Bound states of a network with seven attractive vertices and three leads

The wires are AB, AC, AH, BD, DF, EF of length 1; CG, DE, DG, EH, FH of length 2. Half-infinite leads start at A, D and F. A continuous ψ has the energy ∫ψ′² + Σαψ(vertex)², with α = −2 at A, B, C, D, E, F and G; α = 0 at H. Count the levels λ = −κ² below the continuum, and bound them.

Bounds on λ and κ are rounded outwards (lower ones down, upper ones up), and for the supersolution κ coth κℓ is rounded down and κ/sinh κℓ up. Percentages and factors come from the printed bounds, and are rounded up.

For given vertex values, named after the vertices, the least energy is approached with ψ linear on the wires and nearly constant on the leads:

A² − C²/2 + D² + F²/2 − G² + 2H² − 2AB − 2AC − 2AH − 2BD − CG − DE − 2DF − DG − 2EF − EH − FH
= −(1/2)(C + 2A + G)² − (1/2)(G − 2A + D)² + 5(A − B/5 − D/5 − H/5)² − (1/5)(B + 6D + H)² + (17/2)(D − E/17 − 2F/17 + 2H/17)² − (1/34)(E + 36F + 15H)² + (77/2)(F + 31H/77)² + (174/77)H².

With four negative squares, there are exactly four negative levels.

Cutting every wire at its midpoint lowers all levels, and forcing ψ = 0 at a vertex's neighbours raises the lowest. Either way, each attractive vertex is left at the centre of a star, whose κ solves one equation.

vertex | cut star | pinned star
A | κ[1 + 3 tanh(κ/2)] = 2, κ ≤ 0.889 | unbound: Σ1/ℓ = 3 ≥ 2
B | κ[2 tanh(κ/2)] = 2, κ ≤ 1.544 | unbound: Σ1/ℓ = 2 ≥ 2
C | κ[tanh(κ/2) + tanh(κ)] = 2, κ ≤ 1.362 | κ[coth(κ) + coth(2κ)] = 2, κ ≥ 0.742
D | κ[1 + 2 tanh(κ/2) + 2 tanh(κ)] = 2, κ ≤ 0.697 | unbound: Σ1/ℓ = 3 ≥ 2
E | κ[tanh(κ/2) + 2 tanh(κ)] = 2, κ ≤ 1.005 | unbound: Σ1/ℓ = 2 ≥ 2
F | κ[1 + 2 tanh(κ/2) + tanh(κ)] = 2, κ ≤ 0.818 | unbound: Σ1/ℓ = 5/2 ≥ 2
G | κ[2 tanh(κ)] = 2, κ ≤ 1.2 | κ[2 coth(2κ)] = 2, κ ≥ 0.957

So −2.39 ≤ λ₁ ≤ −0.915.

For given vertex values, the least energy plus κ²∫ψ² is a quadratic form. Its matrix Q has the diagonal α + κ×(leads) + Σκ coth κℓ and the off-diagonals −κ/sinh κℓ. At κ = 1.14, (κ coth κℓ, κ/sinh κℓ) is (1.399, 0.813) for ℓ = 1; (1.164, 0.236) for ℓ = 2. Rounded down and applied to (22, 33, 51, 10, 5, 5, 44, 6), Q gives

A: 3.337×22 − 0.813×(33 + 51 + 6) = 0.244
B: 0.798×33 − 0.813×(22 + 10) = 0.318
C: 0.563×51 − 0.813×22 − 0.236×44 = 0.443
D: 4.266×10 − 0.813×(33 + 5) − 0.236×(5 + 44) = 0.202
E: 1.727×5 − 0.236×(10 + 6) − 0.813×5 = 0.794
F: 3.102×5 − 0.813×(10 + 5) − 0.236×6 = 1.899
G: 0.328×44 − 0.236×(51 + 10) = 0.036
H: 3.727×6 − 0.813×22 − 0.236×(5 + 5) = 2.116

Such a positive vector with no negative row (a supersolution) makes Q positive semidefinite, so λ₁ ≥ −1.2996. In general Q has one negative pivot for each level below −κ². Take the pivots from A to H.

At κ = 1.135 they are 3.32, 0.594, 0.290, 2.88, 1.70, 2.40, 0.041, 0.156, and at 1.134 the negative one is H's −0.38, so −1.2883 ≤ λ₁ ≤ −1.2859.
At κ = 0.916 they are 2.71, 0.249, −0.368, 2.95, 1.16, 1.36, 0.060, 0.072, and at 0.915 the negative ones are C's −0.37 and H's −0.14, so −0.8391 ≤ λ₂ ≤ −0.8372.
At κ = 0.77 they are 2.34, 0.029, −4.66, 0.871, 0.741, −1.12, 0.017, 0.704, and at 0.769 the negative ones are C's −4.9, F's −1.2 and H's −3.4, so −0.5929 ≤ λ₃ ≤ −0.5913.
At κ = 0.559 they are 1.87, −0.280, 0.148, −12.9, 0.501, −0.163, 1.38, 0.020, and at 0.558 the negative ones are B's −0.28, D's −13, F's −0.18 and H's −0.074, so −0.3125 ≤ λ₄ ≤ −0.3113.

Against those upper bounds, κ² of the deepest cut stars overstates the binding energies by at most 86%, a factor of 2.3, a factor of 2.5 and a factor of 3.3, and the supersolution, with κ set just above the numerical ground state's, overstates the first by at most 1.1%.

With R the inverse of the zero-energy form's matrix, changing one α by −1/Rᵥᵥ makes that form singular, and a level passes through zero.

vertex | α | Rᵥᵥ | the count becomes
A | −2 | 7/58 | 5 for α < −72/7 ≈ −10.3
B | −2 | −217/174 | 3 for α ≥ −260/217 ≈ −1.20
C | −2 | −57/58 | 3 for α ≥ −56/57 ≈ −0.982
D | −2 | 7/58 | 5 for α < −72/7 ≈ −10.3
E | −2 | −13/58 | 3 for α ≥ 32/13 ≈ 2.46
F | −2 | 17/174 | 5 for α < −208/17 ≈ −12.2
G | −2 | −53/58 | 3 for α ≥ −48/53 ≈ −0.906
H | 0 | 77/174 | 5 for α < −174/77 ≈ −2.26